Freezing one spin at a time: a lower bound for a 12-site piece of the triangular lattice in the Hubbard model

The sites, with one orbital each, lie on a triangular grid:

   1       2
 3   4   5   6   7
       8       9
        10  11  12

The 17 nearest-neighbour bonds are 3–4–5–6–7, 10–11–12, 1–3, 1–4, 2–5, 2–6, 4–8, 5–8, 6–9, 7–9, 8–10, 9–11 and 9–12. The Hamiltonian is H = −t Σ hᵢⱼ + U Σ nᵢ↑nᵢ↓, where hᵢⱼ = Σσ (c†ᵢσ cⱼσ + h.c.) hops along a bond. Here t = 1 and U = 6, so energies are in units of t.

We bound E₀, the lowest energy of this finite lattice model with 12 electrons, from below using only 12×12 matrices.

Bounds are rounded outwards (lower ones down, upper ones up), unless marked “about”. Gaps and percentages come from the printed numbers.

The one-electron levels are −3.103, −2.447, −1.749, −1.288, −0.289, 0.098, 1, 1.142, 1.339, 1.510, 1.787 and 2, so 12 free electrons close a shell below a gap of 0.902. Minimizing the one-body part and the interaction separately gives about −17.56. From above, the best determinant found, which breaks spin symmetry with |n↑ − n↓| up to 0.94, gives −4.044 and a Lanczos vector of spin 0 over 853,776 determinants gives E₀ ≤ −5.661, a correlation energy of 1.617.

Every multiplet has a state with six electrons of each spin. Write H = H↑ + H↓, where H↑ has the up spins' one-body terms and half of the interaction. The down electrons don't move in H↑ (a Falicov–Kimball model), so its minimum is found by freezing them on six sites, raising those by 3, and filling the lowest six levels. H↓ has the same minimum. There are 924 patterns, in 672 symmetry classes, and all were bounded in interval arithmetic in 0.03 s. These are the lowest eight and the highest two. A bond is cut if just one of its ends holds a frozen electron.

frozen on | equivalent patterns | bonds cut | moving electrons there | energy ≥
{1, 4, 5, 6, 9, 11} | 2 | 11 | 0.95 | −3.7403
{1, 5, 6, 8, 9, 11} | 2 | 12 | 0.91 | −3.7114
{1, 4, 6, 8, 9, 11} | 2 | 12 | 0.91 | −3.7098
{1, 4, 5, 6, 9, 10} | 2 | 12 | 0.88 | −3.6444
{1, 4, 5, 6, 9, 12} | 2 | 10 | 0.95 | −3.5620
{1, 5, 6, 8, 9, 12} | 2 | 11 | 0.92 | −3.5605
{1, 4, 5, 6, 7, 11} | 2 | 11 | 0.92 | −3.5597
{1, 4, 5, 6, 11, 12} | 2 | 11 | 0.92 | −3.5591
{1, 3, 4, 9, 11, 12} | 1 | 5 | 1.57 | −2.0370
{1, 3, 4, 8, 10, 11} | 1 | 4 | 1.25 | −1.8704

With {1, 4, 5, 6, 9, 11} frozen, the filled levels are −1.689, −1.104, −0.799, −0.593, −0.126 and 0.571, and the next is 2.601. Before rounding, the filled levels add up to the table's first energy, so E₀ ≥ 2×(−3.7403) = −7.4806. That closes 85% of the distance from −17.56 to the upper bound and leaves 113% of the correlation energy.

Nothing yet makes the frozen and the moving electrons share one density, as the two spins do at Sᶻ = 0 in any multiplet. Adding Σ wᵢ(nᵢ↑ − nᵢ↓) to H↑ and subtracting it from H↓ leaves H unchanged, and keeps the halves mirror images. A moving electron now pays wᵢ and a frozen one −wᵢ. The table gives mean densities per spin and site for the pattern above, each rounded on its own, and tuned values of w, with w₁ = 0.

equivalent sites | frozen | moving | trial state | w
1, 3 | 1/2 | 0.46 | 0.49 | 0
2 | 0 | 0.84 | 0.50 | 0.01
4 | 1 | 0.18 | 0.50 | −0.08
5 | 1 | 0.18 | 0.50 | −0.08
6 | 1 | 0.16 | 0.50 | −0.1
7 | 0 | 0.84 | 0.50 | 0.01
8 | 0 | 0.81 | 0.51 | 0.1
9 | 1 | 0.16 | 0.50 | −0.1
10 | 0 | 0.91 | 0.52 | 0.31
11 | 1 | 0.16 | 0.51 | 0.1
12 | 0 | 0.84 | 0.50 | 0.01

lowest patterns now | bonds cut | filled levels' sum ≥ | Σw over the pattern | energy ≥
{1, 2, 4, 5, 9, 10} | 12 | −3.3595 | 0.06 | −3.4195
{1, 2, 4, 7, 10, 12} | 12 | −3.1576 | 0.26 | −3.4176
{1, 4, 5, 6, 9, 10} | 12 | −3.4669 | −0.05 | −3.4169
{1, 2, 4, 6, 9, 10} | 12 | −3.3755 | 0.04 | −3.4155
{1, 5, 6, 7, 8, 11} | 12 | −3.3848 | 0.03 | −3.4148
{1, 5, 6, 8, 9, 11} | 12 | −3.4944 | −0.08 | −3.4144

So E₀ ≥ 2×(−3.4195) = −6.8390, and the gap shrinks by 35%, to 73% of the correlation energy. For other U and electron numbers N the same steps give:

U | N | a lowest pattern at w = 0 | bonds cut | E₀ ≥ | with tuned w | E₀ ≤ (determinant)
−4 | 12 | {1, 2, 7, 8, 10, 12} | 11 | −33.774 | −33.185 | −30.926
0.5 | 12 | {1, 3, 4, 5, 6, 9} | 8 | −16.299 | −16.088 | −16.016
2 | 12 | {1, 4, 5, 6, 9, 11} | 11 | −13.038 | −12.318 | −11.426
4 | 12 | {1, 4, 5, 6, 9, 11} | 11 | −9.774 | −8.952 | −6.175
8 | 12 | {1, 5, 6, 8, 9, 11} | 12 | −5.910 | −5.466 | −3.020
16 | 12 | {1, 5, 6, 8, 9, 11} | 12 | −3.092 | −2.952 | −1.503
6 | 6 | {7, 8, 10} | 5 | −13.467 | −12.631 | −10.399
6 | 8 | {1, 2, 7, 12} | 8 | −13.748 | −12.800 | −9.948
6 | 10 | {1, 2, 7, 8, 11} | 12 | −11.268 | −11.087 | −8.117
6 | 14 | {4, 5, 6, 8, 9, 11, 12} | 8 | 0.574 | 1.668 | 4.820
6 | 16 | {2, 4, 5, 6, 7, 8, 9, 10} | 5 | 12.039 | 12.822 | 15.295
6 | 18 | {1, 2, 4, 5, 6, 8, 9, 10, 11} | 6 | 25.732 | 26.561 | 27.222